Moment hierarchy for the spin-1/2 Heisenberg model on the stacked anisotropic triangular lattice, J = (0.3, −1, −0.6)

Spins 1/2 sit on the infinite stacked anisotropic triangular lattice (identical layers directly above each other). Its 3D cell has one site (A), and A(0,1,0) is A shifted by (0,1,0) cells. Each cell's four bonds form three symmetry classes:
class 1, J₁ = 0.3: A–A(0,1,0), A–A(1,−1,0) (in a layer, making sheets)
class 2, J₂ = −1: A–A(1,0,0) (in a layer, making chains)
class 3, J₃ = −0.6: A–A(0,0,1) (between layers, making chains)
H = Σ J Sᵢ·Sⱼ counts each bond once, with ħ = 1. Bound the ground-state energy per site, e.

Bounds and proved ranges are rounded outwards (lower ends down, upper ends up), and a tiny safety margin can shift even round values. Gaps and percentages come from the printed numbers.

Let c₁, c₂, c₃ be the means of ⟨S·S⟩ over each class. Then e = 0.6 c₁ − c₂ − 0.6 c₃. Adding angular momenta shows −c₂ ≥ −1/4 on a bond, −c₃ ≥ −1/4 on a bond and 4c₁ ≥ −3/2 on a four-arm star (A, A(0,1,0), A(0,−1,0), A(1,−1,0), A(−1,1,0)). Multiplying by 1, 0.6 and 0.15 and summing gives e ≥ −0.6250.

Any state bounds e from above. These repeat a unit along the given cell vectors, perhaps with commuting or disjoint gates on top, so that interval arithmetic can evaluate them on the infinite lattice.
optimized unit | repeated by | e ≤
two unentangled spins | (1,0,0) (1,−2,0) (0,0,1) | −0.55 + 10⁻⁶
two spins with 8 commuting gates exp(−iθSᶻSᶻ), one a bond, in local axes | (1,0,0) (1,−2,0) (0,0,1) | −0.5642
one 16-site cluster | (2,−2,−1) (1,2,−1) (1,0,2) | −0.5596
one 16-site cluster joined by three 4-site gates | (2,−2,−1) (1,2,−1) (1,0,2) | −0.5632

The matrix ⟨P†Q⟩ over any list of operators is positive semidefinite in every state. A ground state averaged over symmetries keeps its energy, so entries can be equated under translations and 8 point operations, and many vanish or coincide by spin symmetries and time reversal. Optimizing over the remaining entries, or moments, is a semidefinite program, whose dual certificate is verified in interval arithmetic. The list is centred on A, with 1 included, and reach is the sum of an operator's sites' distances from the centre, in bonds. For example, with A, A(0,1,0), A(1,0,0) as sites 0 to 2, the matrix's real part, summed over components, includes
P \ Q | S₀ | S₁ | S₂ | iS₀×S₁ | iS₀×S₂
S₀ | 3/4 | c₁ | c₂ | −c₁ | −c₂
S₁ | c₁ | 3/4 | c₁ | c₁ | 0
S₂ | c₂ | c₁ | 3/4 | 0 | c₂
iS₀×S₁ | −c₁ | c₁ | 0 | 3/8 − (1/2)c₁ | (1/2)c₁
iS₀×S₂ | −c₂ | 0 | c₂ | (1/2)c₁ | 3/8 − (1/2)c₂

rung | operators added (how many) | moments | e ≥ | relative gap to −0.5642 | uncertified c₁, c₂, c₃ | seconds
1 | Sᵢ to reach 1 (9) | 10 | −1.6501 | 192% | −0.75, 0.75, 0.75 | <0.1
2 | Sᵢ to reach 2 (35) | 41 | −1.6501 | 192% | −0.75, 0.75, 0.75 | <0.1
3 | Sᵢ·Sⱼ on bonds to reach 3 (58) | 160 | −0.6511 | 15% | −0.42, 0.25, 0.25 | <0.1
4 | Sᵢ×Sⱼ on bonds to reach 4 (82) | 500 | −0.5889 | 4.4% | −0.33, 0.25, 0.24 | 0.3
5 | rank-2 SᵢSⱼ on bonds to reach 3 (58) | 500 | −0.5889 | 4.4% | −0.33, 0.25, 0.24 | 0.4
6 | products of spins two steps apart to reach 2 (144) | 1334 | −0.5801 | 2.8% | −0.31, 0.25, 0.24 | 2
7 | three-spin products to reach 2 (112) | 1334 | −0.5788 | 2.6% | −0.31, 0.25, 0.24 | 3
8 | Sᵢ to reach 4 (189); Sᵢ·Sⱼ on bonds to reach 4 (82); Sᵢ×Sⱼ on bonds to reach 5 (198); rank-2 SᵢSⱼ on bonds to reach 4 (82) | 4339 | −0.5728 | 1.5% | −0.30, 0.25, 0.24 | 47
Rank 2 is the symmetric traceless part of the tensor product, and pairs two steps apart get all three products. Three-spin products live on connected triples, as Sᵢ(Sⱼ·Sₖ) and Sᵢ·(Sⱼ×Sₖ). The levels of a four-arm star require 4c₁ ≥ −1.5, but rungs 1, 2 and 3 have −3.00, −3.00 and −1.68. Rung 4 has −1.32.

Starting from rung 7's −0.5788, each group of operators is either dropped or extended by one shell, and the extensions' gains were used to choose rung 8:
operators | e ≥ if dropped | next reach (how many) | moments | e ≥ if extended
Sᵢ | −0.5796 | 3 (91) | 1748 | −0.5754
Sᵢ·Sⱼ on bonds | −0.5788 | 4 (82) | 1473 | −0.5788
Sᵢ×Sⱼ on bonds | −0.5796 | 5 (198) | 2622 | −0.5756
rank-2 SᵢSⱼ on bonds | −0.5788 | 4 (82) | 1473 | −0.5788
products of spins two steps apart | −0.5820 | 3 (288) | 2265 | −0.5786
three-spin products | −0.5801 | 3 (312) | 1861 | −0.5783
Dropping products of spins two steps apart costs most, 0.0032 or 22% of that rung's gap. Of the extensions that were run, that of Sᵢ gains most, 0.0034 or 23% of that rung's gap. Adding Sᵢ·Sⱼ on bonds gained 0.999 at first, but none of that is lost by dropping them now.

Rung 8 raises the −0.6250 worked out above to −0.5728, with a separate certificate that isn't printed. So −0.5728 ≤ e ≤ −0.5642, which is 0.0142 to 0.0228 below the unentangled state's −0.55. Quantum Monte Carlo on 1000 sites at temperature 1/40 gives an uncertified −0.5684 ± 0.0002, 51% of the way from the lower bound to the upper. Minimizing and maximizing a mean under rung 7 and e ≤ −0.5642 bounds it too.
symmetry-averaged mean | rung 8, uncertified | best trial state | proved range
c₁ | −0.304 | −0.290 | −0.337 to −0.273
c₂ | 0.246 | 0.246 | ≥ 0.228
c₃ | 0.240 | 0.241 | ≥ 0.204
S·S on A–A(1,0,1) (2 steps) | 0.239 | not run | ≥ 0.199
S·S on A–A(0,1,1) (2 steps) | −0.252 | not run | −0.289 to −0.205
S·S on A–A(1,1,1) (3 steps) | −0.246 | not run | −0.307 to −0.179
S·S on A–A(1,−2,1) (3 steps) | 0.242 | not run | not run
S·S on A–A(1,1,2) (4 steps) | −0.243 | not run | not run

At other values of the spin S, rung 7 and a state with commuting gates, its repeating unit and angles chosen afresh for each row, give these bounds, beside the rung's uncertified means, all divided by S²:
S | e/S² ≥ | e/S² ≤ | relative gap | c₁ | c₂ | c₃ | S·S on A–A(1,0,1)
1 | −2.2541 | −2.2274 | 1.2% | −1.11 | 0.99 | 0.99 | 0.99
3/2 | −2.2354 | −2.2180 | 0.78% | −1.07 | 1.00 | 0.99 | 0.99
2 | −2.2263 | −2.2134 | 0.58% | −1.06 | 1.00 | 0.99 | 0.99
5/2 | −2.2209 | −2.2107 | 0.46% | −1.04 | 1.00 | 0.99 | 0.99
3 | −2.2173 | −2.2089 | 0.38% | −1.04 | 1.00 | 1.00 | 1.00